Testing whether energies add for a linear rotor in an axial field

A linear rotor has H = L² + V with V = 6 cos θ − 4 cos²θ − 6 cos³θ, in units of its rotational constant. E₀ is its lowest energy. The ground state has no node, so work among functions of θ alone. Here ∇²ψ = ψ″ + ψ′ cot θ, with weight sin θ. With c = cos θ ∈ [−1, 1], V = −6c³ − 4c² + 6c. Let e₁ and e₂ be the corresponding energies with V replaced by V₁ = −6c³ and by V₂ = 6c − 4c². Prove or refute the claim E₀ ≥ e₁ + e₂.

Bounds are rounded outwards (lower ones down, upper ones up). Percentages and bounds on e₁ + e₂ come from the rounded numbers as printed.

Adding the two Hamiltonians counts the kinetic energy twice, so the claim is not automatic. For real W(θ), integrating ‖ψ′ + Wψ‖² by parts gives H = A†A + U, with A = d/dθ + W and U = V + div W − W², where div W = W′ + W cot θ. As A†A ≥ 0, H ≥ inf U, and a number lies under U if the difference can be written with no negative term.

For V₁. Take ψ = 1 + c, so that ψ′ = −sin θ. Averaging over the normalized measure, ⟨cⁿ⁺²⟩/⟨cⁿ⟩ = (n + 1)/(n + 3) and odd moments vanish, so ⟨c²⟩ = 1/3 and ⟨c⁴⟩ = 1/5. Then
  norm = ⟨c² + 2c + 1⟩ = 1/3 + 1 = 4/3
  kinetic = ⟨−c² + 1⟩ = −1/3 + 1 = 2/3
  potential = ⟨−6c⁵ − 12c⁴ − 6c³⟩ = −12/5
and e₁ ≤ (2/3 − 12/5)/(4/3) = −13/10 = −1.3.

For V₂. Take ψ = 1 − 3c/2, so that ψ′ = (3/2) sin θ. Averaging over the normalized measure, ⟨cⁿ⁺²⟩/⟨cⁿ⟩ = (n + 1)/(n + 3) and odd moments vanish, so ⟨c²⟩ = 1/3 and ⟨c⁴⟩ = 1/5. Then
  norm = ⟨9c²/4 − 3c + 1⟩ = 3/4 + 1 = 7/4
  kinetic = ⟨−9c²/4 + 9/4⟩ = −3/4 + 9/4 = 3/2
  potential = ⟨−9c⁴ + 51c³/2 − 22c² + 6c⟩ = −9/5 − 22/3 = −137/15
and e₂ ≤ (3/2 − 137/15)/(7/4) = −458/105 < −4.36.

For V. With W = ac sin θ, U = a²c⁴ − 6c³ + (−a² + 3a − 4)c² + 6c − a, and inf U is largest near a = 0.779. For W = c sin θ,
  div W = 3c² − 1 and W² = c² − c⁴
  U = c⁴ − 6c³ − 2c² + 6c − 1
  U + 4 = c⁴ − 6c³ − 2c² + 6c + 3 = (c + 2/3)²(1 − c)(19/3 − c) + (c + 11/27)² + 14/729 ≥ 0
so E₀ ≥ −4.

So e₁ + e₂ ≤ −5.66 < −4.00 ≤ E₀, and the claim is true here. Numerically (uncertified) e₁ ≈ −1.743, e₂ ≈ −5.536 and E₀ ≈ −2.567, so the sum is off by 271% of the zero-point energy (1.74).